Be₂⁷⁺ at a bond length of 1, lowest δu state: bounding the mean distance from a nucleus from both sides by a moment bootstrap

An electron moves around two fixed nuclei on the z axis: A, of charge 4, at z = −0.5, and B, of charge 4, at z = 0.5. Its distances are a from A and b from B. E is the lowest level with angular momentum 2 about the z axis that is odd in z. In atomic units, without the constant Coulomb energy between A and B,
  H = −∇²/2 + V, with V = −4/a − 4/b.
Take it as known from a trial state that E ≤ −1.99209. The trial state's other means are not bounds, however. The task is to bound the mean distance from a nucleus in the exact state, without a basis set.

The configurations are |a − b| ≤ 1 ≤ a + b. Let c = (a² + b² − 1)/(2ab), the cosine of the angle between the directions to A and B. Also z = (a² − b²)/2. The lowest state is unique and has no nodes beyond those that its symmetry forces, so it is χ times a function of a and b that is symmetric in a and b, where χ = (x + iy)²z. As ∇²χ = 0, ∇²(χf) = χΔf, where Δf = ∇²f + 2∇χ·∇f/χ. Then
  |∇a|² = 1, |∇b|² = 1, ∇a·∇b = c, Δa = 1/(az) + 8/a, Δb = 8/b − 1/(bz).
The quantity to bound is the mean of O = a/2 + b/2. In the trial state, which comes from a large variational calculation, this mean is about 2.309 (computed).

Let ψ be the lowest state, ⟨X⟩ the mean of X with weight |ψ|², and g = ∇ ln(ψ/χ). For any function f, ⟨f(H − E)⟩ = 0, which after integrating by parts reads
  ⟨f|g|²/2 + f(V − E) − Δf/4⟩ = 0.
For any vector field Y, integrating by parts gives
  ⟨Y·g + div Y/2⟩ = 0,
where div includes the weight |χ|², so that div(h∇v) = ∇h·∇v + hΔv. Here Y and ∇f must stay bounded near the charges, have no jumps, and grow at most like a power, so that no boundary term is left. The bootstrap keeps a few of these identities, forgets that they come from a wave function, and allows any probability distribution of the configuration and of g that satisfies them. The bound is the most extreme mean of any allowed distribution. An identity that this distribution already satisfies can't improve it alone. One that it violates may not either, if other distributions tie with it. To prove a bound, add the identities with multipliers, so that f and Y become sums. Completing the square in g gives
  ⟨f(V − E) − Δf/4 + div Y/2 − |Y|²/(2f)⟩ ≤ 0, provided that f ≥ 0.
As f ≥ 0, this stays true with E raised to −1.99209. Call the function in these brackets U. Then if O + U ≥ C everywhere, ⟨O⟩ ≥ C, and if O − U ≤ C everywhere, ⟨O⟩ ≤ C. “Proved” means that this was verified rigorously for all configurations by Bernstein subdivision. Proved bounds are rounded outwards. Limits are for ε → 0⁺, and a vanishing probability can still add to a mean that is large there. The distributions are rounded, so they meet even the kept identities only to within about 3% of their terms.

Each round scans a list of 16 simple identities for single additions, taking each f with its matching Y. It also looks for groups, by adding all the identities up to some degree and, if they gain, dropping the least useful in turn. It sets aside additions that gain too little, are numerically doubtful, or would bring more than 6 new identities or 14 in all. Of the rest it keeps the one with the largest estimate of ln(old gap/new gap)/(n + 1), even if another has a better bound. Here n is the number of identities added, and the gap is to the trial state's mean of O. Any other additions shown are picked afterwards, and only if their bounds are worse and don't nearly tie. The tests on the distributions also come afterwards, and play no part in the choice.

First the lower bound. Start with (1) and (2):
  (1) f = 1: ⟨|g|²⟩/2 − 4⟨1/a⟩ − 4⟨1/b⟩ − E = 0.
  (2) Y = ∇a + ∇b: ⟨∇a·g⟩ + ⟨∇b·g⟩ + ⟨1/(az)⟩/2 − ⟨1/(bz)⟩/2 + 4⟨1/a⟩ + 4⟨1/b⟩ = 0.
With f = 1.1 and Y = 1.5∇a + 1.5∇b, ⟨O⟩ ≥ 1.68 is proved.
The allowed distribution with the smallest ⟨O⟩ is about this one (computed), which no wave function has:
  probability 1 at a = 2.2, b = 1.2 (on the axis, on the side of B), with g = −1.36∇a − 1.36∇b
  probability 0.1ε at a = 1 + ε, b = ε (at B), with g = −1.36∇a − 1.36∇b

Round 1. Some of the candidate identities, tested on this distribution with E = −1.99209:
  (3) f = a² + b²: ⟨(a² + b²)|g|²⟩/2 − 9 − 4⟨a²/b⟩ − 4⟨a⟩ − 4⟨b²/a⟩ − 4⟨b⟩ − E⟨a² + b²⟩ = 0.
    Here the left side is 23.2 − 9.0 − 16.5 − 8.8 − 2.6 − 4.8 + 12.5 ≈ −6.0.
  (4) Y = a²∇a + b²∇b: ⟨a²∇a·g⟩ + ⟨b²∇b·g⟩ + ⟨a/z⟩/2 − ⟨b/z⟩/2 + 5⟨a⟩ + 5⟨b⟩ = 0.
    Here the left side is −13.2 − 3.9 + 0.6 − 0.4 + 11.0 + 6.0 ≈ 0.1.
  (5) Y = a²∇b + b²∇a: ⟨b²∇a·g⟩ + ⟨a²∇b·g⟩ − ⟨a²/(bz)⟩/2 + ⟨b²/(az)⟩/2 + 4⟨a²/b⟩ + 4⟨b²/a⟩ + ⟨ac⟩ + ⟨bc⟩ = 0.
    Here the left side is −3.9 − 13.2 − 1.3 + 0.2 + 16.5 + 2.6 + 2.2 + 1.2 ≈ 4.3.
  (6) f = a³ + b³: ⟨(a³ + b³)|g|²⟩/2 − 3⟨a/z⟩/4 + 3⟨b/z⟩/4 − 15⟨a⟩/2 − 15⟨b⟩/2 − 4⟨a³/b⟩ − 4⟨a²⟩ − 4⟨b³/a⟩ − 4⟨b²⟩ − E⟨a³ + b³⟩ = 0.
    Here the left side is 45.8 − 1.0 + 0.5 − 16.5 − 9.0 − 35.9 − 19.4 − 3.1 − 5.8 + 24.7 ≈ −19.7.
  (7) Y = a³∇b + b³∇a: ⟨b³∇a·g⟩ + ⟨a³∇b·g⟩ − ⟨a³/(bz)⟩/2 + ⟨b³/(az)⟩/2 + 4⟨a³/b⟩ + 4⟨b³/a⟩ + 3⟨a²c⟩/2 + 3⟨b²c⟩/2 = 0.
    Here the left side is −4.7 − 29.0 − 2.7 + 0.2 + 35.9 + 3.1 + 7.3 + 2.2 ≈ 12.3.
  (8) Y = a³∇a + b³∇b: ⟨a³∇a·g⟩ + ⟨b³∇b·g⟩ + ⟨a²/z⟩/2 − ⟨b²/z⟩/2 + 11⟨a²⟩/2 + 11⟨b²⟩/2 = 0.
    Here the left side is −29.0 − 4.7 + 1.4 − 0.4 + 26.6 + 7.9 ≈ 1.8.
  (9) f = ab: ⟨ab|g|²⟩/2 + ⟨a/(bz)⟩/4 − ⟨b/(az)⟩/4 − 2⟨a/b⟩ − 2⟨b/a⟩ − 4⟨a⟩ − 4⟨b⟩ − ⟨c⟩/2 − E⟨ab⟩ = 0.
    Here the left side is 9.77 + 0.32 − 0.08 − 3.87 − 1.09 − 8.80 − 4.80 − 0.50 + 5.26 ≈ −3.79.
  (10) Y = ab∇a + ab∇b: ⟨ab∇a·g⟩ + ⟨ab∇b·g⟩ − ⟨a/z⟩/2 + ⟨b/z⟩/2 + ⟨a(9 + c)⟩/2 + ⟨b(9 + c)⟩/2 = 0.
    Here the left side is −7.2 − 7.2 − 0.6 + 0.4 + 11.0 + 6.0 ≈ 2.4.
Adding identities to those kept so far would give (computed):
  (6), (7) and (8): ⟨O⟩ ≥ 1.84
  (3), (4) and (5): ⟨O⟩ ≥ 1.85
  (9) and (10): no gain (meaning under about 1% of what is left to gain)
Keep (3), (4) and (5). Leaving one of them out would give, for example (computed):
  (3) and (4) alone: no gain
  (3) and (5) alone: ⟨O⟩ ≥ 1.80
With f = 1.3 and Y = (1.7 − 0.04a² + 0.04b²)∇a + (1.7 + 0.04a² − 0.04b²)∇b, ⟨O⟩ ≥ 1.84 is proved.

Round 2. Some of the candidate identities:
  (11) Y = a∇b + b∇a: ⟨b∇a·g⟩ + ⟨a∇b·g⟩ − ⟨a/(bz)⟩/2 + ⟨b/(az)⟩/2 + 4⟨a/b⟩ + 4⟨b/a⟩ + ⟨c⟩ = 0.
  (12) f = a + b: ⟨(a + b)|g|²⟩/2 − ⟨1/(az)⟩/4 + ⟨1/(bz)⟩/4 − 2⟨1/a⟩ − 2⟨1/b⟩ − 8 − 4⟨a/b⟩ − 4⟨b/a⟩ − E⟨a + b⟩ = 0.
  (13) Y = a∇a + b∇b: ⟨a∇a·g⟩ + ⟨b∇b·g⟩ + 9 = 0.
  (14) f = a²b + ab²: ⟨(a²b + ab²)|g|²⟩/2 + ⟨a²/(bz)⟩/4 + ⟨a/z⟩/2 − ⟨b²/(az)⟩/4 − ⟨b/z⟩/2 − 2⟨a²/b⟩ − 9⟨a⟩/2 − 2⟨b²/a⟩ − 9⟨b⟩/2 − 4⟨a²⟩ − 8⟨ab⟩ − ⟨ac⟩ − 4⟨b²⟩ − ⟨bc⟩ − E⟨a²b + ab²⟩ = 0.
Adding identities to those kept so far would give (computed):
  (11): ⟨O⟩ ≥ 1.87
  (11), (12) and (13): ⟨O⟩ ≥ 1.89
  (10): ⟨O⟩ ≥ 1.88
  (13): no gain
  (9), (12) and (14): ⟨O⟩ ≥ 2.12
Keep (9), (12) and (14). Leaving one of them out would give, for example (computed):
  (12) and (14) alone: ⟨O⟩ ≥ 2.07
  (9) and (12) alone: ⟨O⟩ ≥ 1.87
With f = 2.72 + 1.2a + 1.2b − 0.325a² − 0.44ab − 0.325b² + 0.06a²b + 0.06ab² and Y = (5.15 − 0.23a² + 0.07b²)∇a + (5.15 + 0.07a² − 0.23b²)∇b, ⟨O⟩ ≥ 2.115 is proved.

Round 3. Some of the candidate identities:
  (15) Y = a²b∇a + ab²∇b: ⟨a²b∇a·g⟩ + ⟨ab²∇b·g⟩ + 10⟨ab⟩ + ⟨a²c⟩/2 + ⟨b²c⟩/2 = 0.
Adding identities to those kept so far would give (computed):
  (13): ⟨O⟩ ≥ 2.163
  (10): ⟨O⟩ ≥ 2.139
  (11): ⟨O⟩ ≥ 2.140
  (10), (11), (13) and (15): ⟨O⟩ ≥ 2.246
Keep (10), (11), (13) and (15). Leaving one of them out would give, for example (computed):
  (11), (13) and (15) alone: ⟨O⟩ ≥ 2.222
  (10), (11) and (13) alone: ⟨O⟩ ≥ 2.164
With f = −1.113 + 5.57a + 5.57b − 0.551a² − 3.74ab − 0.551b² + 0.28a²b + 0.28ab² and Y = (3 + 4.4a + 3.3b − 0.95a² − 3ab − 0.02b² + 0.5a²b)∇a + (3 + 3.3a + 4.4b − 0.02a² − 3ab − 0.95b² + 0.5ab²)∇b, ⟨O⟩ ≥ 2.243 is proved.
One more round was tried, but did not end in a better proved bound.

Now the upper bound. Start with (1) and (2).
No bound is found with these alone, so the search first adds (3), (4) and (5).
With f = −0.04 + 0.235a² + 0.235b² and Y = (0.02 + 0.19a² + 0.27b²)∇a + (0.02 + 0.27a² + 0.19b²)∇b, ⟨O⟩ ≤ 2.348 is proved.

Round 1. Adding identities to those kept so far would give (computed):
  (11): ⟨O⟩ ≤ 2.341
  (10): ⟨O⟩ ≤ 2.315
  (11), (12) and (13): ⟨O⟩ ≤ 2.327
  (13): ⟨O⟩ ≤ 2.346
Keep (10). With f = −0.1267 + 0.25341a² + 0.25341b² and Y = (−0.0518 + 0.163a² + 0.122ab + 0.2208b²)∇a + (−0.0518 + 0.2208a² + 0.122ab + 0.163b²)∇b, ⟨O⟩ ≤ 2.3153 is proved.

Round 2. Adding identities to those kept so far would give (computed):
  (13): ⟨O⟩ ≤ 2.3143
  (6), (7) and (8): ⟨O⟩ ≤ 2.3114
  (11), (12) and (13): ⟨O⟩ ≤ 2.3128
  (11): ⟨O⟩ ≤ 2.3145
Keep (6), (7) and (8). Leaving one of them out would give, for example (computed):
  (6) and (7) alone: ⟨O⟩ ≤ 2.3146
  (6) and (8) alone: ⟨O⟩ ≤ 2.3146
With f = −0.12693 + 0.25434a² + 0.25434b² + 0.00009a³ + 0.00009b³ and Y = (−0.0952 + 0.4007a² − 0.12ab + 0.2282b² − 0.037a³ + 0.037b³)∇a + (−0.0952 + 0.2282a² − 0.12ab + 0.4007b² + 0.037a³ − 0.037b³)∇b, ⟨O⟩ ≤ 2.3116 is proved.

Round 3. Some of the candidate identities:
  (16) Y = a²b∇b + ab²∇a: ⟨ab²∇a·g⟩ + ⟨a²b∇b·g⟩ − ⟨a²/z⟩/2 + ⟨b²/z⟩/2 + 9⟨a²⟩/2 + 9⟨b²⟩/2 + 2⟨abc⟩ = 0.
Adding identities to those kept so far would give (computed):
  (11), (12) and (13): ⟨O⟩ ≤ 2.31013
  (11): ⟨O⟩ ≤ 2.31129
  (13): ⟨O⟩ ≤ 2.31084
  (9): ⟨O⟩ ≤ 2.31115
  (14), (15) and (16): ⟨O⟩ ≤ 2.30951
Keep (14), (15) and (16). Leaving one of them out would give, for example (computed):
  (14) and (16) alone: ⟨O⟩ ≤ 2.31094
With f = −0.12436 + 0.249405a² + 0.249405b² − 0.013a³ + 0.013a²b + 0.013ab² − 0.013b³ and Y = (−0.0722 + 0.2193a² + 0.054ab + 0.2241b² − 0.031a³ + 0.03a²b − 0.003ab² + 0.004b³)∇a + (−0.0722 + 0.2241a² + 0.054ab + 0.2193b² + 0.004a³ − 0.003a²b + 0.03ab² − 0.031b³)∇b, ⟨O⟩ ≤ 2.30954 is proved.

Round 4. Adding identities to those kept so far would give (computed):
  (11) and (12): ⟨O⟩ ≤ 2.30906
Keep (11) and (12). Leaving one of them out would give, for example (computed):
  (11) alone: ⟨O⟩ ≤ 2.30948
  (12) alone: ⟨O⟩ ≤ 2.30943
With f = −0.123052 + 0.057a + 0.057b + 0.204128a² + 0.204128b² + 0.00264a³ + 0.0046a²b + 0.0046ab² + 0.00264b³ and Y = (−0.046 + 0.065b + 0.24054a² + 0.004ab + 0.1742b² − 0.021a³ + 0.02a²b − 0.01ab² + 0.0254b³)∇a + (−0.046 + 0.065a + 0.1742a² + 0.004ab + 0.24054b² + 0.0254a³ − 0.01a²b + 0.02ab² − 0.021b³)∇b, ⟨O⟩ ≤ 2.30907 is proved.

Together, 2.243 ≤ ⟨O⟩ ≤ 2.30907.